Ising sawtooth chain, with J₁, J₂, J₃, J₄ and h

Each cell of an infinite sawtooth chain has spins a and b, each ±1. A prime marks a spin of the previous cell, and a double prime one of the cell before that. The energy is the sum over cells of w = J₁aa′ + J₂(ab + ab′) + J₃aa″ + J₄(ba′ + ab″) − h(a + b). Bound the least energy per cell, E₀, over all sequences, for (J₁, J₂, J₃, J₄, h) = (9, 8, 6, 1, 1), (6, 4, 6, −1, 19) and (1, 2, 1, 2, 6).

Write a cell (a, b) as U = ++, X = +−, Y = −+ or D = −−. A sequence is a walk v → v′ on 16 states, the last two cells, and w(x) is the cost of appending x. For any function u, u(v′) − u(v) telescopes, so E₀ ≥ min [w + u(v′) − u(v)] over all steps. Any cycle's mean cost is an upper bound, and the best u reaches the minimum mean cycle.

For (9, 8, 6, 1, 1), no step is cheaper than appending Y to UU, so E₀ ≥ −9 − 16 − 6 = −31. Let fₖ(v) = min [w + fₖ₋₁(v′)], with f₀ = 0, be the least cost of k steps from v.

v | w(U) | w(X) | w(Y) | w(D) | f₁ | f₂ | f₃ | f₄
UU | 31 | 15 | −31 | −15 | −31 | −46 | −59 | −72
UX | 15 | −1 | −15 | 1 | −15 | −28 | −41 | −54
UY | 11 | −1 | −15 | 5 | −15 | −28 | −41 | −54
UD | −5 | −17 | 1 | 21 | −17 | −32 | −45 | −60
XU | 29 | 13 | −29 | −13 | −29 | −44 | −57 | −70
XX | 13 | −3 | −13 | 3 | −13 | −26 | −39 | −52
XY | 9 | −3 | −13 | 7 | −13 | −26 | −39 | −52
XD | −7 | −19 | 3 | 23 | −19 | −34 | −47 | −62
YU | 19 | 3 | −19 | −3 | −19 | −34 | −47 | −60
YX | 3 | −13 | −3 | 13 | −13 | −26 | −41 | −54
YY | −1 | −13 | −3 | 17 | −13 | −26 | −39 | −54
YD | −17 | −29 | 13 | 33 | −29 | −44 | −57 | −72
DU | 17 | 1 | −17 | −1 | −17 | −32 | −45 | −58
DX | 1 | −15 | −1 | 15 | −15 | −28 | −43 | −56
DY | −3 | −15 | −1 | 19 | −15 | −28 | −41 | −56
DD | −19 | −31 | 15 | 35 | −31 | −46 | −59 | −74

Cutting the walk into free pieces of k steps gives E₀ ≥ min fₖ/k = −31, −23, −59/3, −37/2. Karp's algorithm finds the cycle (UYYX), which gives E₀ ≤ −27/2, leaving gaps of 36%, 20%, 13%, 10%. Gaps are relative to the full range of the energy per cell, from the minimum to the maximum mean cycle, 97/2. Take u = min [fₖ + (27/2)k] over k = 0 to 4. Then no excess Δ = w + u(v′) − u(v) + 27/2 is negative:

v | u | Δ(U) | Δ(X) | Δ(Y) | Δ(D)
UU | −19 | 89/2 | 46 | 0 | 23/2
UX | −3/2 | 13 | 14 | 0 | 8
UY | −3/2 | 19 | 27/2 | 0 | 2
UD | −6 | 19/2 | 0 | 37/2 | 41/2
XU | −17 | 81/2 | 42 | 0 | 23/2
XX | 0 | 19/2 | 21/2 | 1/2 | 17/2
XY | 0 | 31/2 | 10 | 1/2 | 5/2
XD | −8 | 19/2 | 0 | 45/2 | 49/2
YU | −7 | 41/2 | 22 | 0 | 23/2
YX | −1/2 | 0 | 1 | 11 | 19
YY | 0 | 11/2 | 0 | 21/2 | 25/2
YD | −18 | 19/2 | 0 | 85/2 | 89/2
DU | −5 | 33/2 | 18 | 0 | 23/2
DX | −5/2 | 0 | 1 | 15 | 23
DY | −2 | 11/2 | 0 | 29/2 | 33/2
DD | −20 | 19/2 | 0 | 93/2 | 97/2

Δ vanishes along YX → XU → UY → YY → YX, which repeats (UYYX), so E₀ = (2J₄ − 2J₂ − 2J₃ − h)/2 = −27/2. No other cycle ties. A cheapest fault, …(UYYX) XYYX (UYYX)…, pays 1 on YX → XX, 1/2 on XX → XY and 1/2 on XY → YY, or 2 in all. Now vary h ≥ 0 alone. As E₀ is concave, certificates at the crossings and limits (not shown) prove the whole table.

a ground state | E₀ | range
(UYYX) | (−26 − h)/2 | 0 ≤ h ≤ 12
(UYY) | (−33 − 2h)/3 | 12 ≤ h ≤ 15
(UUYY) | −6 − h | 15 ≤ h ≤ 21
(UUY) | (3 − 4h)/3 | 21 ≤ h ≤ 48
(U) | 33 − 2h | h ≥ 48

For (6, 4, 6, −1, 19), no step is cheaper than appending U to YD, so E₀ ≥ −6 − 6 − 38 = −50.

v | w(U) | w(X) | w(Y) | w(D) | f₁ | f₂ | f₃ | f₄
UU | −20 | 12 | −20 | 28 | −20 | −50 | −82 | −102
UX | −28 | 4 | −12 | 36 | −28 | −50 | −80 | −112
UY | −30 | −2 | −6 | 38 | −30 | −62 | −82 | −112
UD | −38 | −10 | 2 | 46 | −38 | −68 | −88 | −118
XU | −18 | 14 | −22 | 26 | −22 | −52 | −84 | −104
XX | −26 | 6 | −14 | 34 | −26 | −48 | −78 | −110
XY | −28 | 0 | −8 | 36 | −28 | −60 | −82 | −110
XD | −36 | −8 | 0 | 44 | −36 | −66 | −86 | −116
YU | −32 | 0 | −8 | 40 | −32 | −52 | −82 | −114
YX | −40 | −8 | 0 | 48 | −40 | −62 | −92 | −124
YY | −42 | −14 | 6 | 50 | −42 | −74 | −94 | −124
YD | −50 | −22 | 14 | 58 | −50 | −80 | −100 | −130
DU | −30 | 2 | −10 | 38 | −30 | −50 | −80 | −112
DX | −38 | −6 | −2 | 46 | −38 | −60 | −90 | −122
DY | −40 | −12 | 4 | 48 | −40 | −72 | −92 | −122
DD | −48 | −20 | 12 | 56 | −48 | −78 | −98 | −128

So E₀ ≥ min fₖ/k = −50, −40, −100/3, −65/2. Karp's algorithm finds the cycle (UUY), which gives E₀ ≤ −82/3, leaving gaps of 27%, 15%, 7.2%, 6.2%. Gaps are relative to the full range, 250/3. Take u = min [fₖ + (82/3)k] over k = 0 to 4. Then no excess Δ = w + u(v′) − u(v) + 82/3 is negative:

v | u | Δ(U) | Δ(X) | Δ(Y) | Δ(D)
UU | 0 | 22/3 | 110/3 | 0 | 42
UX | −8/3 | 0 | 100/3 | 38/3 | 164/3
UY | −22/3 | 0 | 18 | 28/3 | 142/3
UD | −40/3 | 0 | 18 | 76/3 | 190/3
XU | −2 | 34/3 | 122/3 | 0 | 42
XX | −2/3 | 0 | 100/3 | 26/3 | 152/3
XY | −16/3 | 0 | 18 | 16/3 | 130/3
XD | −34/3 | 0 | 18 | 64/3 | 178/3
YU | −14/3 | 0 | 88/3 | 50/3 | 176/3
YX | −44/3 | 0 | 100/3 | 110/3 | 236/3
YY | −58/3 | 0 | 18 | 100/3 | 214/3
YD | −76/3 | 0 | 18 | 148/3 | 262/3
DU | −8/3 | 0 | 88/3 | 38/3 | 164/3
DX | −38/3 | 0 | 100/3 | 98/3 | 224/3
DY | −52/3 | 0 | 18 | 88/3 | 202/3
DD | −70/3 | 0 | 18 | 136/3 | 250/3

Δ vanishes along UY → YU → UU → UY, which repeats (UUY), so E₀ = (2J₂ + 2J₄ − J₁ − J₃ − 4h)/3 = −82/3. No other cycle ties. A cheapest fault, …(UUY) UUUY (UUY)…, pays 22/3 on UU → UU. Now vary J₂ alone.

a ground state | E₀ | range
(U) | 2J₂ − 28 | J₂ ≤ −3/2
(UUY) | (2J₂ − 90)/3 | −3/2 ≤ J₂ ≤ 15/2
(UUYY) | −25 | 15/2 ≤ J₂ ≤ 17/2
(UYYX) | (−33 − 2J₂)/2 | 17/2 ≤ J₂ ≤ 61/2
(X) | 14 − 2J₂ | J₂ ≥ 61/2

For (1, 2, 1, 2, 6), no step is cheaper than appending U to DD, so E₀ ≥ −1 − 1 − 4 − 12 = −18.

v | w(U) | w(X) | w(Y) | w(D) | f₁ | f₂ | f₃ | f₄ | f₅
UU | −2 | 2 | −6 | 6 | −6 | −14 | −24 | −30 | −36
UX | −6 | −2 | −2 | 10 | −6 | −14 | −18 | −26 | −36
UY | −8 | 4 | −8 | 12 | −8 | −18 | −24 | −30 | −40
UD | −12 | 0 | −4 | 16 | −12 | −20 | −26 | −34 | −44
XU | −6 | −2 | −2 | 10 | −6 | −12 | −20 | −30 | −36
XX | −10 | −6 | 2 | 14 | −10 | −16 | −22 | −30 | −40
XY | −12 | 0 | −4 | 16 | −12 | −16 | −24 | −34 | −40
XD | −16 | −4 | 0 | 20 | −16 | −24 | −30 | −38 | −48
YU | −4 | 0 | −4 | 8 | −4 | −12 | −22 | −28 | −34
YX | −8 | −4 | 0 | 12 | −8 | −14 | −20 | −28 | −38
YY | −10 | 2 | −6 | 14 | −10 | −16 | −22 | −32 | −38
YD | −14 | −2 | −2 | 18 | −14 | −22 | −28 | −36 | −46
DU | −8 | −4 | 0 | 12 | −8 | −14 | −22 | −32 | −38
DX | −12 | −8 | 4 | 16 | −12 | −18 | −24 | −32 | −42
DY | −14 | −2 | −2 | 18 | −14 | −18 | −26 | −36 | −42
DD | −18 | −6 | 2 | 22 | −18 | −26 | −32 | −40 | −50

So E₀ ≥ min fₖ/k = −18, −13, −32/3, −10, −10. Karp's algorithm finds the cycle (UYY), which gives E₀ ≤ −22/3, leaving gaps of 36%, 19%, 11%, 9.1%, 9.1%. Gaps are relative to the full range, 88/3. Take u = min [fₖ + (22/3)k] over k = 0 to 5. Then no excess Δ = w + u(v′) − u(v) + 22/3 is negative:

v | u | Δ(U) | Δ(X) | Δ(Y) | Δ(D)
UU | −2 | 16/3 | 34/3 | 0 | 8
UX | 0 | 2/3 | 2 | 2/3 | 6
UY | −10/3 | 8/3 | 40/3 | 0 | 40/3
UD | −22/3 | 0 | 28/3 | 4 | 52/3
XU | −2/3 | 0 | 6 | 8/3 | 32/3
XX | −10/3 | 0 | 4/3 | 8 | 40/3
XY | −14/3 | 0 | 32/3 | 16/3 | 56/3
XD | −34/3 | 0 | 28/3 | 12 | 76/3
YU | 0 | 4/3 | 22/3 | 0 | 8
YX | −4/3 | 0 | 4/3 | 4 | 28/3
YY | −8/3 | 0 | 32/3 | 4/3 | 44/3
YD | −28/3 | 0 | 28/3 | 8 | 64/3
DU | −8/3 | 0 | 6 | 20/3 | 44/3
DX | −16/3 | 0 | 4/3 | 12 | 52/3
DY | −20/3 | 0 | 32/3 | 28/3 | 68/3
DD | −40/3 | 0 | 28/3 | 16 | 88/3

Δ vanishes along YY → YU → UY → YY, which repeats (UYY), so E₀ = (−J₁ − 2J₂ − J₃ − 2J₄ − 2h)/3 = −22/3. No other cycle ties. A cheapest fault, …(UYY) Y (UYY)…, pays 4/3 on YY → YY. Now vary h ≥ 0 alone.

a ground state | E₀ | range
(X) | −6 | 0 ≤ h ≤ 4
(UYY) | (−10 − 2h)/3 | 4 ≤ h ≤ 7
(UUYY) | −1 − h | 7 ≤ h ≤ 9
(UUY) | (6 − 4h)/3 | 9 ≤ h ≤ 12
(U) | 10 − 2h | h ≥ 12